Delsarte–Yudin bounds for 41 axes on ℝP² with the image-screened repulsion 1/r − 1/√(r² + 0.04)

N = 41 undirected axes in ℝ³ act as classical particles. Two at an angle θ have the distance r = sin θ. The energy E sums 1/r − 1/√(r² + 0.04) over all 820 pairs, and E₀ is its minimum.

Bounds are rounded outwards (lower ones down, upper ones up). Gaps come from the printed bounds, and shares of the gap are rounded so that they add up.

Write 1/r − 1/√(r² + 0.04) as f(t), with t = cos²θ. The zonal polynomials of ℝP² are P₁ = (3t − 1)/2, P₂ = (35t² − 30t + 3)/8, P₃ = (231t³ − 315t² + 105t − 5)/16, P₄ = (6435t⁴ − 12012t³ + 6930t² − 1260t + 35)/128, P₅ = (46189t⁵ − 109395t⁴ + 90090t³ − 30030t² + 3465t − 63)/256, … By the addition theorem, each structure factor S_k = 1 + (2/41) Σ_pairs P_k(t) is a sum of squares. For h = Σ c_k P_k,
E = 840.5 c₀ − 20.5 h(1) + Σ_pairs (f − h) + 20.5 Σ_(k≥1) c_k S_k,
so E₀ ≥ 840.5 c₀ − 20.5 h(1) if h ≤ f and c₁, c₂, … ≥ 0.

Where should h touch f? The uniform moments are ⟨t^j⟩ = 1/3, 1/5, 1/7, 1/9, 1/11, 1/13, 1/15, 1/17, … If S₁ to S_m vanished, a particle's 40 partners would have Σ t^j = 41⟨t^j⟩ − 1 = 38/3, 36/5, 34/7, 32/9, 30/11, 28/13, 26/15, 24/17, … up to j = m. Rule m, the Gauss or Radau quadrature for these sums, puts w partners at each root t of a polynomial. As f's derivatives are nonnegative, its Hermite interpolant there is an h ≤ f. Each has c_k ≥ 0, and proves E₀ ≥ 20.5 Σ w f. The last column is the rule's own 1 + Σ w P_(m+1)(t), which no real configuration can make negative. All entries are calculated from the unrounded t and w.
m | polynomial | t (w) | f(t) | lower bound | S_(m+1)
1 | 60t − 19 | 0.317 (40) | 0.03392 | 27.8 | −14
2 | t(95t − 54) | 0 (17.72), 0.568 (22.28) | 0.01942, 0.06599 | 37.1 | −11
3 | 1225t² − 990t + 93 | 0.109 (25.91), 0.700 (14.09) | 0.02299, 0.1106 | 44.14 | −8.9
4 | t(1953t² − 2030t + 405) | 0 (11.23), 0.269 (18.95), 0.770 (9.82) | 0.01942, 0.03076, 0.1608 | 48.79 | −7.0
5 | 3003t³ − 3780t² + 1155t − 50 | 0.052 (18.28), 0.399 (14.24), 0.808 (7.48) | 0.02099, 0.04085, 0.2068 | 51.49 | −5.0
6 | t(4290t³ − 6237t² + 2520t − 245) | 0 (7.96), 0.143 (14.64), 0.484 (11.13), 0.827 (6.28) | 0.01942, 0.02434, 0.05102, 0.2378 | 52.709 | −2.3
7 | 83655t⁴ − 132132t³ + 62370t² − 8820t + 175 | 0.024 (12.56), 0.206 (11.86), 0.518 (9.66), 0.832 (5.92) | 0.02011, 0.02724, 0.05626, 0.2475 | 52.981 | 2.7
At m = 8, the rule has a root outside (0, 1). Rule 7 has S₉ = 7.7, S₁₀ = −4.9, S₁₁ = 1.3, S₁₂ = 0.19, S₁₃ = 0.76.

For an explicit h of degree 4, round the nodes to 0, 0.3, 0.3, 0.8, 0.8 (doubled where h is tangent). Calculated unrounded and shown to 5 decimals, f's divided differences are
order 0: 0.01942, 0.03275, 0.03275, 0.19483, 0.19483
order 1: 0.04444, 0.06828, 0.32415, 1.33758
order 2: 0.07945, 0.51174, 2.02687
order 3: 0.54037, 3.03026
order 4: 3.11236
h = 0.01942 + 0.04444t + 0.07945t(t − 0.3) + 0.54037t(t − 0.3)² + 3.11236t(t − 0.3)²(t − 0.8)
= 0.01942 − 0.15485t + 1.52928t² − 3.81694t³ + 3.11236t⁴
= 0.0742 + 0.21057 P₁ + 0.20456 P₂ + 0.13803 P₃ + 0.06191 P₄.
Here f − h = t(t − 0.3)²(t − 0.8)² f⁽⁵⁾(ξ)/120 ≥ 0, h(1) = 0.68927 and E₀ ≥ 48.2.

Rule 7 violates S₁₀ ≥ 0. Linear programs go further, with h ≤ f proved in interval arithmetic.
degree | k > 7 held at S_k ≈ 0 | nearest shells t (w) with w ≥ 0.01, uncertified | lower bound | next S_k ≤ −0.002 (k ≤ 24) | seconds
10 | 10 | 0.231 (10.16), 0.524 (9.28), 0.833 (5.88) | 53.006 | S₁₁ = −4.2 | 0.04
11 | 10, 11 | 0.304 (6.08), 0.536 (8.39), 0.834 (5.81) | 53.036 | S₁₂ = −3.4 | 0.06
12 | 10, 11, 12 | 0.398 (5.17), 0.557 (6.56), 0.834 (5.74) | 53.062 | S₁₃ = −2.3 | 0.04
13 | 10, 11, 12, 13 | 0.449 (6.18), 0.581 (4.6), 0.835 (5.69) | 53.077 | S₁₄ = −0.32 | 0.05
24 | 10, 11, 12, 13, 14, 19, 20, 21 | 0.454 (6.28), 0.584 (4.37), 0.835 (5.68) | 53.078 | – | 0.09

The best of 1000 numerical descents has, numerically, the point group D2h and 14 kinds of site, with t from 0 to 0.862. Its verified energy gives 53.078 ≤ E₀ ≤ 53.284. Relative to the upper bound, the gap is 48% at degree 1, 30% at 2, 17% at 3, 8.4% at 4, 3.4% at 5, 1.1% at 6, 0.57% at 7, 0.52% at 10, 0.47% at 11, 0.42% at 12, 0.39% at 13 and 0.39% at 24.

Of the remaining gap of 0.206, Σ (f − h) supplies 49.3% (all shares are uncertified, and from unrounded values). Here the trial's pairs are assigned to the relaxed optimum's nearest shell in t:
r | partners, relaxed | partners, trial | share of gap
0.406 | 5.68 | 5.9 | 47.2%
0.645 | 4.37 | 3.56 | 1.7%
0.739 | 6.28 | 7.07 | 0.4%
0.877 | 6.05 | 3.61 | under 0.1%
0.904 | 1.84 | 5.17 | under 0.1%
0.947 | 6.38 | 5.27 | under 0.1%
0.986 | 3.37 | 3.51 | under 0.1%
0.997 | 6.04 | 5.9 | under 0.1%
The S_k supply 50.7%, with 18.4% from those that the next table leaves out. Forbidding P_k at degree 24 adds the last column to the relative gap. A 0 means zero within the solvers' tolerance.
k | c_k | relaxed S_k | trial S_k | share of gap | loss
1 | 0.271 | 0 | 1.6×10⁻⁷ | under 0.1% | 66%
2 | 0.288 | 0 | 0.0014 | 4.1% | 43%
5 | 0.0821 | 0 | 0.0032 | 2.6% | 6.5%
6 | 0.0340 | 0 | 0.025 | 8.4% | 2.6%
7 | 0.00863 | 0 | 0.12 | 10.3% | 0.55%
8 | 0 | 4.1 | 4.4 | 0% | 0
9 | 0 | 3.2 | 2.0 | 0% | 0
10 | 0.00198 | 0 | 0.35 | 6.9% | 0.12%

No slack term can exceed the gap, so a ground state has every r ≥ 0.25 (by interval bounds on the last f − h; the trial's least is 0.372) and S₁ ≤ 0.206/(20.5c₁) ≤ 0.038.